Delsarte–Yudin and Cohn–Woo three-point bounds for 16 axes on ℝP⁶ with the long-range repulsion −r

N = 16 undirected axes in ℝ⁷ act as classical particles. Two at an angle θ have the distance r = sin θ. The energy E sums −r over all 120 pairs, and E₀ is its minimum.

Bounds are rounded outwards (lower ones down, upper ones up). The percentages that pairs and triples leave or close come from the printed bounds.

With t = cos²θ, a pair has f(t) = −(1 − t)^(1/2). The zonal polynomials of ℝP⁶ are P₁ = (7t − 1)/6, P₂ = (33t² − 18t + 1)/16, P₃ = (143t³ − 143t² + 33t − 1)/32, P₄ = (4199t⁴ − 6188t³ + 2730t² − 364t + 7)/384, … By the addition theorem, each structure factor S_k = 1 + (1/8) Σ_pairs P_k(t) is a sum of squares. For h = Σ c_k P_k,
E = 128 c₀ − 8 h(1) + Σ_pairs (f − h) + 8 Σ_(k≥1) c_k S_k,
so E₀ ≥ 128 c₀ − 8 h(1) if h ≤ f and c₁, c₂, … ≥ 0.

Where should h touch f? The uniform moments are ⟨t^j⟩ = 1/7, 1/21, … If S₁ to S_m vanished, a particle's 15 partners would have Σ t^j = 16⟨t^j⟩ − 1 = 9/7, −5/21, … up to j = m. Rule m, the Gauss or Radau quadrature for these sums, puts w partners at each root t of a polynomial. As f's derivatives are nonnegative, its Hermite interpolant there is an h ≤ f. Each has c_k ≥ 0, and proves E₀ ≥ 8 Σ w f. The last column is the rule's own 1 + Σ w P_(m+1)(t), which no real configuration can make negative. All entries are calculated from the unrounded t and w.
m | polynomial | t (w) | f(t) | lower bound | S_(m+1)
1 | 35t − 3 | 3/35 (15) | −0.9562 | −114.7420 | 0.72
At m = 2, the rule has a root outside (0, 1). Rule 1 has S₃ = 1.4, S₄ = 0.69, S₅ = 1.2, S₆ = 0.94, S₇ = 0.98, and nothing negative up to k = 12, so by duality those degrees add nothing.

The tangent at t = 0.09 is, to 6 decimals,
h = −0.953939 + 0.524142(t − 0.09)
= −1.001112 + 0.524142t
= −0.926235 + 0.449265 P₁.
Here f − h = (t − 0.09)² f⁽²⁾(ξ)/2 ≥ 0, h(1) = −0.47697 and E₀ ≥ −114.743.

Rule 1 needs equiangular axes with Σ_z (x·z)(z·y) = (16/7) x·y. Among the 14 triangles on a pair, positive minus negative products of cosines would number (2/7)/√t = 0.9759, so 7.488 would be positive, which isn't an integer. About one particle, each of its partners would see others at azimuthal cosines 0.226 (×7.488), −0.414 (×6.512), so (from the unrounded values) their structure factors on S⁵ would start 0, 0, 1, 0.63, 1.39, 1.45.

For three distinct particles x, y, z let u = x·y, v = x·z, p = y·z − uv and q = (1 − u²)(1 − v²). The zonal polynomials of the azimuths about x become Q₀ = 1, Q₁ = p, Q₂ = (6p² − q)/5, Q₃ = (8p³ − 3pq)/5, Q₄ = (80p⁴ − 48p²q + 3q²)/35, Q₅ = (24p⁵ − 20p³q + 3pq²)/7, … Averaged over triples, for i, j of the parity of k, M_k[i, j] = 14⟨u^i v^j Q_k⟩ + ⟨u^(i+j) (1 − u²)^k⟩ is positive semidefinite, by the same addition theorem, and the Gram determinant requires q ≥ p². A semidefinite program adds this up to total degree D, and interval arithmetic verifies its bound (D = 20 lost precision and is left out).
D | moments | nearest shells t (w) with w > 0.06, uncertified | lower bound | seconds
8 | 14 | 0.09 (15) | no gain | 0.2
12 | 33 | 0.09 (15) | no gain | 0.4
16 | 63 | 0.09 (15) | no gain | 1.5

The best of 1000 numerical descents has, numerically, 9 kinds of site, with t from 0.001 to 0.141. Its verified energy gives −114.7420 ≤ E₀ ≤ −114.7193. Random positions average −110.447, so the correlation energy (the amount that the upper bound saves) is 4.272. Pairs alone leave 0.53% of the correlation energy. Triples close 0% of that at D = 8, 0% at D = 12 and 0% at D = 16, leaving 0.53%.